Barta bounds for the 4pσ level of NeF¹⁸⁺ at R = 1.5

An electron in ℝ³ has H = −½Δ − 10/r_A − 9/r_B in atomic units, with A and B fixed 1.5 apart. With ξ = (r_A+r_B)/1.5 and η = (r_B−r_A)/1.5, 4pσ is f(ξ)g(η), where f has 2 nodes and g has one node. We enclose its energy E without any integral.

Bounds are rounded outwards (lower ones down, upper ones up). Gaps come from the printed bounds.

For E = −(8/9)p², 2r_Ar_B(H−E) acts on fg as the sum of
X = −(ξ²−1)∂² − 2ξ∂ + p²(ξ²−1) − 28.5ξ and Y = −(1−η²)∂² + 2η∂ + p²(1−η²) − 1.5η.
X's third eigenvalue α and Y's second β grow with p and cancel at 4pσ, so α + β ≥ 0 at some p proves E ≥ −(8/9)p². Barta's inequality, applied between the nodes, keeps them within the ranges of Xf/f and Yg/g for trial functions with the right numbers of nodes. These ratios have poles unless Xf and Yg vanish at the nodes.

From below, take p = 3.14, t = (ξ−1)/(ξ+1) in [0,1), and f = (ξ+1)^(3.539) e^(−3.14ξ)h(t). Then Xf/f has the term (6.28×4.539 − 28.5)ξ ≥ 0.00492, and the rest is −25.7639 − 12.5245t − [t(1−t)²h″ + (1 − 7.482t − 6.078t²)h′]/h. Put h = (t−0.0619)(t−0.2677)exp(∫v dt) with v ≈ 0.1433 + 0.0290t, which makes Xf vanish at 0.0619 and 0.2677. That makes the rest
−6.0166 − 0.4046t + 0.8184t² + 0.0265t³ − 0.0066t⁴ − 0.0008t⁵,
whose turning and end values are −6.0166 at t = 0, −6.0663 at 0.24 and −5.5838 at 1. Adding the ξ term's 0.00492, α ≥ −6.062.
Put g = (η−0.563)exp(∫v dη) with v = ℓ + (η−0.563)(1.692), where ℓ ≈ 0.8243 has the least degree that makes Yg vanish at 0.563. Then Yg/g = 9.8596 − 1.5η − 9.8596η² − (1−η²)(1.7085 − 0.4343η + 2.8629η²) + 2η(−0.1283 + 1.692η) − (0.4559 − 1.6485η − 3.384η²), the last bracket coming from differentiating the factor (η−0.563). That is
7.6953 + 0.3261η − 4.2460η² − 0.4343η³ + 2.8629η⁴,
whose turning and end values are 6.4202 at η = −1, 6.1063 at −0.83, 7.7015 at 0.04, 6.1113 at 0.90 and 6.2040 at 1. So β ≥ 6.106, α + β ≥ 0.044, and E ≥ −(8/9)(3.14)² ≥ −8.765. Here and below, coefficients are shown rounded, but each step and value uses the exact ones.

From above, take p = 3.09, and f = (ξ+1)^(3.611) e^(−3.09ξ)h(t). Then Xf/f has the term (6.18×4.611 − 28.5)ξ ≤ −0.00402, and the rest is −25.927 − 13.039t − [t(1−t)²h″ + (1 − 7.138t − 6.222t²)h′]/h. Put h = (t−0.0642)(t−0.2741)exp(∫v dt) with v ≈ 0.177 − 0.042t, which makes Xf vanish at 0.0642 and 0.2741. That makes the rest
−6.879 + 0.136t − 0.224t² − 0.115t³ + 0.019t⁴ − 0.002t⁵,
whose turning and end values are −6.879 at t = 0, −6.861 at 0.26 and −7.065 at 1. Adding the ξ term's −0.00402, α ≤ −6.86.
Put g = (η−0.204)exp(∫v dη) with v = ℓ + (η−0.204)(1.653), where ℓ ≈ 0.213 has the least degree that makes Yg vanish at 0.204. Then Yg/g = 9.548 − 1.5η − 9.548η² − (1−η²)(1.668 − 0.411η + 2.732η²) + 2η(−0.124 + 1.653η) − (1.219 − 0.426η − 3.306η²)
= 6.660 − 0.912η − 4.000η² − 0.411η³ + 2.732η⁴,
whose turning and end values are 6.716 at η = −1, 6.130 at −0.73, 6.714 at −0.12, 4.056 at 0.96 and 4.070 at 1. So β ≤ 6.72, α + β ≤ −0.14, and E ≤ −(8/9)(3.09)² ≤ −8.48.

At p = 3.14, α's floor −6.062 becomes −11.23 with the node 0.0619 at 0.0519, −89.98 with the node 0.0619 at 0.0719, −51.85 with the node 0.2677 at 0.2577 and −8.14 with the node 0.2677 at 0.2777. At p = 3.14, β's floor 6.106 becomes 5.60 with the node 0.563 at 0.513, 6.05 with the node 0.563 at 0.613 and 1.13 without the coefficient 1.692. Without (ξ+1)^(3.539), Xf/f would fall like −22.22ξ and give no bound.

Tuning p, the nodes and the polynomials in the two exponents, of the listed degrees in t and η, gives these bounds on E. It starts from a fit to the finite-difference results below. The slack is how far the floors lie under α and β at the true p.
degrees | lower | upper | gap/(−E) | slack under α, β | time
2, 1 | −10.2 | −7.4 | 32% | 0.001, 4 | 0.2 s
2, 2 | −8.75 | −8.53 | 2.5% | 0.001, 0.2 | 0.3 s
3, 3 | −8.685 | −8.662 | 0.27% | 5×10⁻⁶, 0.05 | 0.2 s
3, 4 | −8.684 | −8.663 | 0.24% | 5×10⁻⁶, 0.04 | 0.4 s
4, 5 | −8.6719 | −8.6695 | 0.028% | <10⁻⁶, 0.005 | 0.3 s
5, 7 | −8.67067 | −8.67030 | 0.0043% | <10⁻⁶, 0.0007 | 0.3 s
6, 9 | −8.670494 | −8.670427 | 0.00077% | <10⁻⁶, 0.0001 | 0.4 s

Finite differences, uncertified, give E ≈ −8.67046 and α = −β ≈ −6.315, with f vanishing at t ≈ 0.063 and 0.270 and g vanishing at η ≈ 0.578.